Ground-space overlaps and the gap of a 5-state chain with a matrix-product ground state

On an infinite chain with the states |0⟩, |1⟩, |2⟩, |3⟩, |4⟩, Ω has amplitudes ⋯A(s₁)A(s₂)⋯, where
A(0) = [[3,0,0], [0,2,0], [0,0,1]]
A(1) = [[0,0,1], [1,0,0], [0,3,0]]
A(2) = [[1,0,0], [0,−2,0], [0,0,0]]
A(3) = [[0,0,2], [−1,0,0], [0,1,0]]
A(4) = [[0,1,0], [0,0,1], [1,0,0]]
In H = Σhᵢ, each h projects 2 adjacent sites on the kernel of their density matrix in Ω. Bound the bulk gap Δ.

All bounds are rounded outwards (lower ones down, upper ones up). Percentages come from the printed bounds.

The entries of A(s₁)A(s₂) give the 2-site states that occur in Ω:
(1,1): 9|00⟩ + 3|02⟩ + |14⟩ + 3|20⟩ + |22⟩ + 2|34⟩ + |41⟩ − |43⟩
(1,2): 3|04⟩ + 3|11⟩ + |13⟩ + |24⟩ + 6|31⟩ + 2|33⟩ + 2|40⟩ − 2|42⟩
(1,3): 3|01⟩ + 6|03⟩ + |10⟩ + |21⟩ + 2|23⟩ + 2|30⟩ + |44⟩
(2,1): 2|01⟩ − 2|03⟩ + 3|10⟩ + |12⟩ − 2|21⟩ + 2|23⟩ − 3|30⟩ − |32⟩ + |44⟩
(2,2): 4|00⟩ − 4|02⟩ + |14⟩ − 4|20⟩ + 4|22⟩ − |34⟩ + 3|41⟩ + |43⟩
(2,3): 2|04⟩ + |11⟩ + 2|13⟩ − 2|24⟩ − |31⟩ − 2|33⟩ + |40⟩
(3,1): |04⟩ + 3|11⟩ − 3|13⟩ + |31⟩ − |33⟩ + 3|40⟩ + |42⟩
(3,2): 3|01⟩ + |03⟩ + 6|10⟩ − 6|12⟩ + 2|30⟩ − 2|32⟩ + |44⟩
(3,3): |00⟩ + 3|14⟩ + |34⟩ + |41⟩ + 2|43⟩
They span 9 of 25 dimensions. Products of length 2 span all 3×3 matrices and 3 sites have exactly 9 zero-energy states. So on any longer stretch those differ only by their end indices, and Ω is the infinite chain's only one.

Lower bounds. Let εₘ be the least nonzero level of m consecutive terms with open ends. Terms more than 1 apart commute, so their products are ≥ 0, and ‖h‖ ≤ 1. Squaring the block and adding its translates, as Knabe did, then gives Δ ≥ (mεₘ − 1)/(m − 1), which no length below makes positive. A semidefinite program also finds a γ for which H² − γH splits into positive m-term pieces and positive distant products, so Δ ≥ γ.
m | largest matrix | εₘ ≥ | unknowns in the program | γ | seconds
2 | 42 | 0.1424 | 51 | fails (≈ −0.41) | 0.06
3 | 209 | 0.1183 | 2301 | 0.105 | 7

The transfer map E(X) = ΣA(s)XA(s)ᵀ is [[10,1,5], [2,8,1], [1,10,1]] on X₁₁,X₂₂,X₃₃ and [[4,1,−1], [2,2,1], [1,5,3]] on X₁₂,X₂₃,X₃₁ (likewise transposed). From (x − 13)(x² − 6x + 3)(x³ − 9x² + 20x + 9)² = 0 its top eigenvalue is λ = 13, with left eigenvector L = diag(25, 31, 13) and right R = diag(2, 1, 1). The next in modulus is 5.45, so the correlation length is 1.15.

Inner products of n-site ground states are entries of Eⁿ, here block by block:
E²: [[107,68,56], [37,76,19], [31,91,16]]; [[17,1,−6], [13,11,3], [17,26,13]]
E³: [[1262,1211,659], [541,835,280], [508,919,262]]; [[64,−11,−34], [77,50,7], [133,134,48]]
They fix δ = ‖G_XY G_YZ − G_XYZ‖, where G projects on the zero-energy states of adjacent stretches X, Y, Z. Following Fannes, Nachtergaele and Werner, cover the chain by blocks XY of m terms, s = |X| = |Z| sites apart. Each is at least εₘ(1 − G), and those projectors add up to an operator with gap at least 1 − 2δ. Averaging over the s placements gives Δ ≥ (s/m)εₘ(1 − 2δ):
2+1+2 sites: δ ≤ 0.748, no bound
2+2+2 sites: δ ≤ 0.327, Δ ≥ (2/3)·0.1183·0.346 ≥ 0.0272
Nachtergaele's martingale method instead sorts an excitation by the leftmost site Z at which it leaves the ground space. If YZ has n sites and m terms, X is infinite and δ√n < 1, then Δ ≥ εₘ(1 − δ√n)²/m:
∞+2+1 sites: δ ≤ 0.322, δ√3 ≤ 0.558, Δ ≥ 0.1424·0.442²/2 ≥ 0.0139
∞+3+1 sites: δ ≤ 0.14, δ√4 ≤ 0.28, Δ ≥ 0.1183·0.72²/3 ≥ 0.0204

One site has density matrix [[587,0,26,0,0], [0,204,0,27,0], [26,0,174,0,0], [0,27,0,175,0], [0,0,0,0,82]]/1222. A single mode Σₓe^(ikx)(Oₓ − ⟨O⟩)Ω is orthogonal to Ω, so Δ is at most its energy f/S, where f and S are the Fourier sums over all x of ⟨O₀†HOₓ⟩ and of the connected Cₓ = ⟨O₀†Oₓ⟩. Cₓ and S come from unrounded values. The 9 best distinct bounds from the |s⟩⟨t|, with k the best multiple of π/2 or π/3 for each O:
O | ⟨O⟩ | C₀, C₁, C₂ | f | k | S | Δ ≤
|0⟩⟨0| | 0.480 | 0.250, 0.0562, 0.0203 | 0.2654 − 0.03992 cos k | 0 | 0.4315 | 0.523
|0⟩⟨1| | 0 | 102/611, 0.0429, 0.0276 | 0.1635 + 0.002826 cos k | 0 | 0.3474 | 0.479
|0⟩⟨2| | 1/47 | 0.142, 0.0591, 0.0319 | 0.125 + 0.0119 cos k | 0 | 0.371 | 0.370
|0⟩⟨3| | 0 | 175/1222, 349/7943, 0.0141 | 0.107 + 0.0154 cos k | 0 | 0.255 | 0.480
|0⟩⟨4| | 0 | 41/611, 145/7943, 0.00627 | 0.0588 + 0.00445 cos k | 0 | 74/611 | 0.523
|1⟩⟨0| | 0 | 587/1222, 0.0429, 0.0276 | 0.596 − 0.0933 cos k | 0 | 0.661 | 0.761
|1⟩⟨2| | 0 | 87/611, −62/7943, −0.00399 | 0.14504 − 0.042839 cos k | π/3 | 0.14238 | 0.869
|1⟩⟨4| | 0 | 41/611, 7/611, 37/7943 | 0.07482 + 0.002800 cos k | 0 | 0.1042 | 0.745
|3⟩⟨0| | 0 | 587/1222, 349/7943, 0.0141 | 0.486 − 0.0897 cos k | 0 | 0.592 | 0.670
Optimizing a plane wave of one tensor that replaces the A's on 1, 2, 3 sites (36, 180, 900 parameters, 8 s) gives Δ ≤ 0.134, 0.128, 0.128 at k = 0.

So 0.105 ≤ Δ ≤ 0.128, a width of 18% of the upper bound. Overlapping blocks reach 21% of the upper bound, and the martingale method 16%.